Weighted clusters for the spin-1/2 ring-exchange model on a bond-depleted simple cubic lattice, J = (1, 1), K = −0.2

Spins 1/2 sit on an infinite simple cubic lattice with 1/2 of its bonds removed. Its 3D cell has eight sites (A1 to A4, B1 to B4), and B2(1,0,1) is B2 shifted by (1,0,1) cells. Each cell's twelve bonds form two symmetry classes:
class 1, J₁ = 1: A1–A2, A1–A4, A2–A3, A3–A4 (making squares)
class 2, J₂ = 1: A1–B2(1,0,1), A1–B3, A2–B1, A2–B4(1,0,0), A3–B2, A3–B3(1,−1,0), A4–B1(1,−1,1), A4–B4 (making chains)
H = Σ J Sᵢ·Sⱼ + K Σ R counts each bond once, with K = −0.2 and ħ = 1. Each cell has a term R on the ring A1–A2–A3–A4. It is the cyclic permutation of the four spins plus its inverse. Bound the ground-state energy per site, e.

Bounds are rounded outwards (lower ones down, upper ones up). Unless stated otherwise, gaps and percentages come from the printed numbers.

Let c₁, c₂ be the means of ⟨S·S⟩ over each class and r that of ⟨R⟩ over the rings. Then e = 0.5 c₁ + c₂ − 0.025 r. One bond has S·S = −3/4, 1/4 at total spin 0, 1, with levels −0.75, 0.25. R lies between −2 and 2. Term by term, e ≥ −(3/2) × 0.75 − (1/8) × 0.4 = −1.1750.

Any state bounds e from above. These repeat a unit along the given cell vectors, perhaps with commuting or disjoint gates on top, so that interval arithmetic can evaluate them on the infinite lattice.
optimized unit | repeated by | e ≤
eight unentangled spins | (1,0,0) (0,1,0) (0,0,1) | −0.375 + 10⁻⁶
one 16-site cluster | (2,−1,1) (0,1,0) (0,0,1) | −0.4898
one 16-site cluster joined by four 4-site gates | (1,0,0) (1,−1,1) (0,1,1) | −0.5291

For Anderson's cluster bound, spread one cell's total couplings, 4 for c₁, 8 for c₂ and −0.2 for r, over the matching terms in a cluster, to make an operator W. Averaged over its symmetry copies, ⟨W⟩ = 8e in the ground state, so e ≥ λ/8 for its lowest eigenvalue λ. The weights can be tuned, and other terms added with weights that cancel over equivalent places, since neither changes that average. These are six of 45 clusters tried with tuned weights, each the best trade-off of bound and simplicity in its size range, except V, picked as a weaker contrast:
I, a class-2 bond with its four neighbours and one further site: A1, B2(1,0,1), A3(1,0,1), B3, A2, A4, A3
II, a class-2 bond with its four neighbours and three further sites: A1, B2(1,0,1), A3(1,0,1), B3, A2, A4, A3, A3(−1,1,0), B3(2,−1,1)
III, B1 with its two neighbours and eight further sites: B1, A2, A4(−1,1,−1), B4(1,0,0), B4(−1,1,−1), A1, A3, A1(−1,1,−1), A3(−1,1,−1), A4, A2(−1,1,−1)
IV, A1 with its four neighbours and seven further sites: A1, A2, A4, A3, B3, B2(1,0,1), A3(−1,1,0), A3(1,0,1), B1, B4, B4(1,0,0), B1(1,−1,1)
V, a class-1 square with its eight neighbours: A1, A2, A3, A4, B1, B2, B3, B4, B4(1,0,0), B2(1,0,1), B3(1,−1,0), B1(1,−1,1)
VI, A1 with its four neighbours and eleven further sites: A1, A2, A4, A3, B3, B2(1,0,1), A3(−1,1,0), A3(1,0,1), B2, B3(1,−1,0), B2(−1,1,0), B3(2,−1,1), B1, B4, B4(1,0,0), B1(1,−1,1)

The table has certified lower bounds on e, with the number of free weights in brackets. The gap is from a row's best bound to the best trial state's energy, relative to 0.5229, that state's depth below the infinite-temperature energy −0.00625.
cluster | sites | bonds by class | equal weights | tuned weights | added pair terms | added four-site terms | gap | seconds
I | 7 | 4+3 | −0.6966 | −0.5895 (3) | −0.5809 (6) | −0.5808 (16) | 9.9% | 0.1
II | 9 | 4+5 | −0.6987 | −0.5838 (5) | −0.5711 (14) | −0.5707 (80) | 8.0% | 1
III | 11 | 8+4 | −0.6376 | −0.5725 (2) | −0.5604 (5) | −0.5593 (15) | 5.8% | 0.8
IV | 12 | 4+8 | −0.6053 | −0.5650 (3) | −0.5591 (8) | −0.5586 (65) | 5.6% | 1
V | 12 | 4+8 | −0.5769 | none free | none free | none free | 9.1% | 0.1
VI | 16 | 4+12 | −0.5935 | −0.5631 (5) | −0.5537 (19) | not run | 4.7% | 20
On VI, tuned weights close 47% of the gap from −0.5935 and added pair terms 15%. The 11 sites of III beat the 12 of V by 0.0176.

Number the sites of IV from 1 to 12. Each row's terms share its weight evenly.
for | terms | equal weight | mean in a ground state of that W | tuned weight
c₁ | 1–2, 1–3 | 2 | −0.329 | 3.4
c₁ | 2–4, 3–4 | 2 | −0.382 | 0.6
c₂ | 1–5, 1–6 | 2 | −0.251 | 4.4
c₂ | 2–9, 2–11, 3–10, 3–12 | 4 | −0.362 | 2.8
c₂ | 5–7, 6–8 | 2 | −0.663 | 0.8
r | 1–2–4–3 | −0.2 | 0.720 | −0.2
Equal weights let c₂ be −0.663 on 5–7 but −0.251 on the equivalent 1–5. Tuning gives these two terms the weights 0.40 and 2.2, and both means become −0.412 in a mixture of the tuned W's lowest states. For total Sᶻ = 0, 1, 2, 3, 4, W's lowest levels are −4.5200, −4.5200, −4.5200, −3.9925, −3.1648, and no other sector goes below the least of them. With these rounded weights, interval Cholesky factorization proves W ≥ −4.5200, so e ≥ −0.5650.

That optimum still tells apart operators that the lattice makes equivalent. Added terms equalize the sets (a) and (b) in turn, each the best of up to four tried, using three of the five further free weights.
set | added terms | mean just before its turn | weight
(a) | S·S on 1–9, 1–10, 1–11, 1–12 | 0.178 | −0.9
(a) | S·S on 2–5, 2–6, 3–5, 3–6 | 0.193 | 0.1
(a) | S·S on 4–9, 4–10, 4–11, 4–12 | 0.233 | 0.8
(b) | S·S on 5–6 | 0.230 | −0.8
(b) | S·S on 9–11, 10–12 | 0.250 | 0.8
The six earlier weights are now 3.1, 0.9, 3.9, 3.2, 0.9, −0.2. With this rounding, W ≥ −4.4742, so e ≥ −0.5593, a gain of 0.0057. With unrounded weights, the two steps bring 73% and 27% of the gain. The table's −0.5591 comes from a separate certificate, with all eight free weights tuned to seven decimals.

The best lower bound is the table's entry for VI with added pair terms, whose certificate isn't printed. So −0.5537 ≤ e ≤ −0.5291, which is 0.1541 to 0.1787 below the unentangled state's −0.375. Diagonalizing 16 sites with periods (1,0,0) (1,−1,1) (0,1,1) gives an uncertified −0.5678, which the lower bound rules out for the infinite lattice.
uncertified mean | optimum of cluster VI | best trial state | difference × coefficient in e
c₁ | −0.3009 | −0.2992 | 0.0009
c₂ | −0.3922 | −0.3697 | 0.0225
r | 0.4399 | 0.3951 | 0.0011
The last column adds up to 0.0245, which differs from cluster VI's gap of 0.0246 owing to rounding.

Retuning cluster IV, without added terms, at other values of K gives these bounds, beside its uncertified means:
K | e ≥ | c₁ | c₂ | r
−0.8 | −0.6218 | −0.34 | −0.35 | 1.06
−0.6 | −0.5974 | −0.32 | −0.37 | 0.88
−0.4 | −0.5782 | −0.30 | −0.39 | 0.66
0 | −0.5591 | −0.27 | −0.42 | 0.08
0.2 | −0.5614 | −0.25 | −0.43 | −0.27
0.6 | −0.5900 | −0.23 | −0.41 | −0.83
Used as a trial state at another K, the original ground state has energy e + (0.125 r)(K + 0.2), which can't be below that row's bound. Since e ≤ −0.5291, K = 0.6 gives r ≥ (−0.5900 + 0.5291)/0.1 ≥ −0.609 and K = −0.8 gives r ≤ (−0.6218 + 0.5291)/(−0.075) ≤ 1.236.